Anisotropic Rabi model: fourth level of a sector

A doublet (σz = ±1, σ₊ = σ₋† = |↑⟩⟨↓|) couples to an untruncated oscillator a. In units of a's quantum,
H = a†a + 2.5σz + 1.5(aσ₊ + a†σ₋) + 0.4(a†σ₊ + aσ₋).
Enclose the fourth-lowest eigenvalue E among the states that H connects to |0,↓⟩ (no quanta).

Bounds are rounded outwards (lower ones down, upper ones up). Gaps come from the printed numbers.

aσ₊ annihilates |0,↓⟩, and a†σ₊ and a†σ₋ alternately generate |0,↓⟩, |1,↑⟩, |2,↓⟩, |3,↑⟩, |4,↓⟩, …. In this chain d(n) = ⟨n|H|n⟩ and β(n) = ⟨n−1|H|n⟩², counting sites from 0.
|2j,↓⟩: d(2j) = 2j − 2.5, β(2j) = 2.25(2j).
|2j+1,↑⟩: d(2j+1) = (2j+1) + 2.5 = 2j + 3.5, β(2j+1) = 0.16(2j+1).
Thus d = −2.5, 3.5, −0.5, 5.5, 1.5, 7.5, 3.5, 9.5, … and β = 0, 0.16, 4.5, 0.48, 9, 0.8, 13.5, 1.12, ….

For any weight q > 0, a link can lower the energy by at most qψ(n)² + (β/q)ψ(n−1)², by a completed square. So H ≥ diag R, with R(n) = d(n) − q(n) − β(n+1)/q(n+1) and q(0) = 0. For the tail, q(2j) = 0.4(2j) and q(2j+1) = 0.32(2j+1) give
R(2j) = 2j − 2.5 − 0.4(2j) − 0.5 = 1.2j − 3,
R(2j+1) = 2j + 3.5 − 0.32(2j+1) − 5.625 = 1.36j − 2.445.
Beyond site 11, R(n) ≥ R(12) = 4.2 ≥ x = 1.209, so there the pivots of H − x, eliminated inwards by p(n) = d(n) − x − β(n+1)/p(n+1), are at least q(n). From q(12) = 4.8, rounding down:
p(11): 12.291 − 27/4.8 → 6.666
p(10): 6.291 − 1.76/6.666 → 6.026
p(9): 10.291 − 22.5/6.026 → 6.557
p(8): 4.291 − 1.44/6.557 → 4.071
p(7): 8.291 − 18/4.071 → 3.869
p(6): 2.291 − 1.12/3.869 → 2.001
p(5): 6.291 − 13.5/2.001 → −0.456
p(4): 0.291 + 0.8/0.456 → 2.045
p(3): 4.291 − 9/2.045 → −0.11
p(2): −1.709 + 0.48/0.11 → 2.654
p(1): 2.291 − 4.5/2.654 → 0.595
p(0): −3.709 − 0.16/0.595 → −3.978
With three negative pivots, Sylvester's law of inertia allows at most three levels below x, so E ≥ 1.209.

Cutting the chain after site 11 can only raise each level (Ritz). At x = 1.211, rounding up:
p(11): 12.289 → 12.289
p(10): 6.289 − 1.76/12.289 → 6.146
p(9): 10.289 − 22.5/6.146 → 6.629
p(8): 4.289 − 1.44/6.629 → 4.072
p(7): 8.289 − 18/4.072 → 3.869
p(6): 2.289 − 1.12/3.869 → 2
p(5): 6.289 − 13.5/2 → −0.461
p(4): 0.289 + 0.8/0.461 → 2.025
p(3): 4.289 − 9/2.025 → −0.155
p(2): −1.711 + 0.48/0.155 → 1.386
p(1): 2.289 − 4.5/1.386 → −0.957
p(0): −3.711 + 0.16/0.957 → −3.543
Four are negative, so E < 1.211.

Likewise, with more digits and enough sites to converge, for levels 1 to 5:
level | uncoupled | lower | upper
1 | −2.5 | −2.5428 | −2.5427
2 | −0.5 | −1.4971 | −1.4970
3 | 1.5 | −0.2010 | −0.2009
4 | 3.5 | 1.2100 | 1.2101
5 | 3.5 | 2.6931 | 2.6932
Levels 1 and 2 stay at least 1.04 apart.

Levels 3 to 5 have the mean spacing D ≈ 1.45. Each row is a separate certificate, whose pivots keep more digits than the worked ones.
last site kept | lower (pivots) | upper (chain cut there) | gap/D | time
3 | −0.60 (tail) | 5.63 | 4.3 | 3 ms
4 | 0.27 (tail) | 4.42 | 2.9 | 3 ms
6 | 1.06 | 1.42 | 0.25 | 3 ms
9 | 1.2051 | 1.2140 | 0.0061 | 4 ms
11 | 1.20996 | 1.21010 | 9.7e-5 | 3 ms
14 | 1.210036454 | 1.210036479 | 1.7e-8 | 4 ms
(tail): set by the least R further out.

The uncertified eigenvector's largest weights are 63.6% on |6,↓⟩, 18.8% on |5,↑⟩ and 5.2% on |8,↓⟩, with ⟨a†a⟩ ≈ 5.80 and ⟨σz⟩ ≈ −0.478.